Ground-state bootstrap of a circuit of five Josephson junctions on four islands

Superconducting islands 1, 2, 3 and 4 and the ground, 0, are joined by the junctions 1–0, 1–3, 1–4, 2–3 and 3–4. A junction of the default area, 1, has capacitance C and Josephson energy 6, in units of e²/2C. A further capacitance C joins each of 1–0, 2–0, 3–0 and 4–0. H = 4nᵀc⁻¹n + V, where c is the capacitance matrix in units of C, nⱼ = −i ∂/∂φⱼ counts Cooper pairs, with no cut-off, and
  V = −6 cos φ₁ − 6 cos(φ₁ − φ₄) − 6 cos(φ₁ − φ₃) − 6 cos(φ₂ − φ₃) − 6 cos(φ₃ − φ₄).
Bound the ground energy E₀ on both sides.

Bounds, including derived ones, are rounded outwards (lower ones down, upper ones up). Gaps and growth factors come from the printed numbers.

Here c = [4, 0, −1, −1; 0, 2, −1, 0; −1, −1, 4, −1; −1, 0, −1, 3], so the charging energy is (76n₁² + 32n₁n₂ + 64n₁n₃ + 72n₁n₄ + 140n₂² + 88n₂n₃ + 40n₂n₄ + 88n₃² + 80n₃n₄ + 104n₄²)/59. The ground state is invariant under (φ₁, φ₂, φ₃, φ₄) → (−φ₁, −φ₂, −φ₃, −φ₄). For an angle θ, write i[H, θ] = 2κm with [θ, m] = i, and V′ = i[m, V]. The stationarity of m sin tθ is the recursion 2κt⟨m cos tθ m⟩ = ⟨V′ sin tθ⟩ − ½κt³⟨cos tθ⟩. For instance, at t = 1:
  θ = φ₁: κ = 76/59, m = (19n₁ + 4n₂ + 8n₃ + 9n₄)/19, V′ = (114 sin φ₁ + 60 sin(φ₁ − φ₄) + 66 sin(φ₁ − φ₃) − 24 sin(φ₂ − φ₃) − 6 sin(φ₃ − φ₄))/19
    ⟨m cos θ m⟩ = (3363 − 722⟨cos φ₁⟩ + 1947⟨cos φ₃⟩ + 1770⟨cos φ₄⟩ − 3363⟨cos 2φ₁⟩ − 1770⟨cos(2φ₁ − φ₄)⟩ − 1947⟨cos(2φ₁ − φ₃)⟩ + 708⟨cos(φ₁ + φ₂ − φ₃)⟩ + 177⟨cos(φ₁ + φ₃ − φ₄)⟩ − 177⟨cos(φ₁ − φ₃ + φ₄)⟩ − 708⟨cos(φ₁ − φ₂ + φ₃)⟩)/2888
  θ = φ₁ − φ₄: κ = 108/59, m = (10n₁ − n₂ − 2n₃ − 17n₄)/27, V′ = (20 sin φ₁ + 54 sin(φ₁ − φ₄) + 24 sin(φ₁ − φ₃) + 2 sin(φ₂ − φ₃) + 30 sin(φ₃ − φ₄))/9
    ⟨m cos θ m⟩ = (1593 + 590⟨cos φ₄⟩ − 486⟨cos(φ₁ − φ₄)⟩ + 885⟨cos(φ₁ − φ₃)⟩ + 708⟨cos(φ₃ − φ₄)⟩ − 590⟨cos(2φ₁ − φ₄)⟩ − 1593⟨cos(2φ₁ − 2φ₄)⟩ − 708⟨cos(2φ₁ − φ₃ − φ₄)⟩ − 59⟨cos(φ₁ + φ₂ − φ₃ − φ₄)⟩ − 885⟨cos(φ₁ + φ₃ − 2φ₄)⟩ + 59⟨cos(φ₁ − φ₂ + φ₃ − φ₄)⟩)/1944

For a real periodic F, H is the local energy ε = (H exp F)/exp F plus a positive form in the operators ∂ⱼ − ∂ⱼF. Take
  F = 1.1 cos φ₁ + 0.9 cos(φ₁ − φ₄) + 0.9 cos(φ₁ − φ₃) + 0.9 cos(φ₂ − φ₃) + cos(φ₃ − φ₄)
  ∂₁F = −1.1 sin φ₁ − 0.9 sin(φ₁ − φ₄) − 0.9 sin(φ₁ − φ₃)
  ∂₂F = −0.9 sin(φ₂ − φ₃)
  ∂₃F = 0.9 sin(φ₁ − φ₃) + 0.9 sin(φ₂ − φ₃) − sin(φ₃ − φ₄)
  ∂₄F = 0.9 sin(φ₁ − φ₄) + sin(φ₃ − φ₄)
  ε = (−12146 − 13520 cos φ₁ − 2178 cos φ₃ − 1980 cos φ₄ + 2299 cos 2φ₁ − 15180 cos(φ₁ − φ₄) − 15900 cos(φ₁ − φ₃) − 1134 cos(φ₁ − φ₂) − 1080 cos(φ₂ − φ₄) − 11400 cos(φ₂ − φ₃) − 14044 cos(φ₃ − φ₄) + 1980 cos(2φ₁ − φ₄) + 2178 cos(2φ₁ − φ₃) − 792 cos(φ₁ + φ₂ − φ₃) − 220 cos(φ₁ + φ₃ − φ₄) + 220 cos(φ₁ − φ₃ + φ₄) + 792 cos(φ₁ − φ₂ + φ₃) + 2187 cos(2φ₁ − 2φ₄) + 1944 cos(2φ₁ − φ₃ − φ₄) + 2025 cos(2φ₁ − 2φ₃) + 162 cos(φ₁ + φ₂ − φ₃ − φ₄) + 1134 cos(φ₁ + φ₂ − 2φ₃) + 2700 cos(φ₁ + φ₃ − 2φ₄) + 2340 cos(φ₁ − 2φ₃ + φ₄) − 162 cos(φ₁ − φ₂ + φ₃ − φ₄) + 2835 cos(2φ₂ − 2φ₃) + 1080 cos(φ₂ − 2φ₃ + φ₄) + 2800 cos(2φ₃ − 2φ₄))/2950
A sum of squares proves ε ≥ −22.1, so E₀ ≥ −22.1.

At level L, an operator O combines products of up to L of V's exponentials, and of up to L − 1 with one nⱼ. Every state has ⟨O†O⟩ ≥ 0, and the ground state is stationary and has ⟨O†[H, O]⟩ ≥ 0 too. The least and greatest ⟨H⟩ that they allow bound E₀, by exactly checked semidefinite duals. The gap is from the lower bound to the best trial energy, relative to the zero-point energy, E₀ − min V ≈ 9.59.

L | operators | lower, from ⟨O†O⟩ alone | lower | upper | gap | seconds
1 | 15 | −21.14 | −21.03 | none | 0.065 | 0.1
2 | 99 | −20.442 | −20.4145 | −18.19 | 9.9×10⁻⁴ | 110

Trial states give E₀ ≤ −17.84 (a product state) and E₀ ≤ −20.4050 (all |nⱼ| ≤ 9). With constraints left out at level 2:

restriction | lower | distance from the best trial energy grows by
only multiples of one term's angle | −20.417 | ×1.3
⟨O†[H, O]⟩ ≥ 0 only at level 1, stationarity kept | −20.441 | ×3.8
no new operator uses φ₁ | −20.51 | ×11

The constraints bound other means too. The last two columns are uncertified.

mean of | certified at level 2, with ⟨H⟩ ≤ the trial energy | an optimum of ⟨O†O⟩ ≥ 0 at level 1 | product state
cos φ₁ | [0.8445, 0.8481] | 0.85 | 0.90
cos(φ₁ − φ₃) | [0.8500, 0.8517] | 0.85 | 0.80

With a flux phase of π on junction 3–4 instead, level 2 and a trial state put E₀ in [−13.343, −13.299], higher by at least 7.06. The harmonic approximation min V + ½Σω, with min V ≈ −30 and ω ≈ 2.70, 5.07, 6.11, 6.22, gives −19.95, which is provably too high.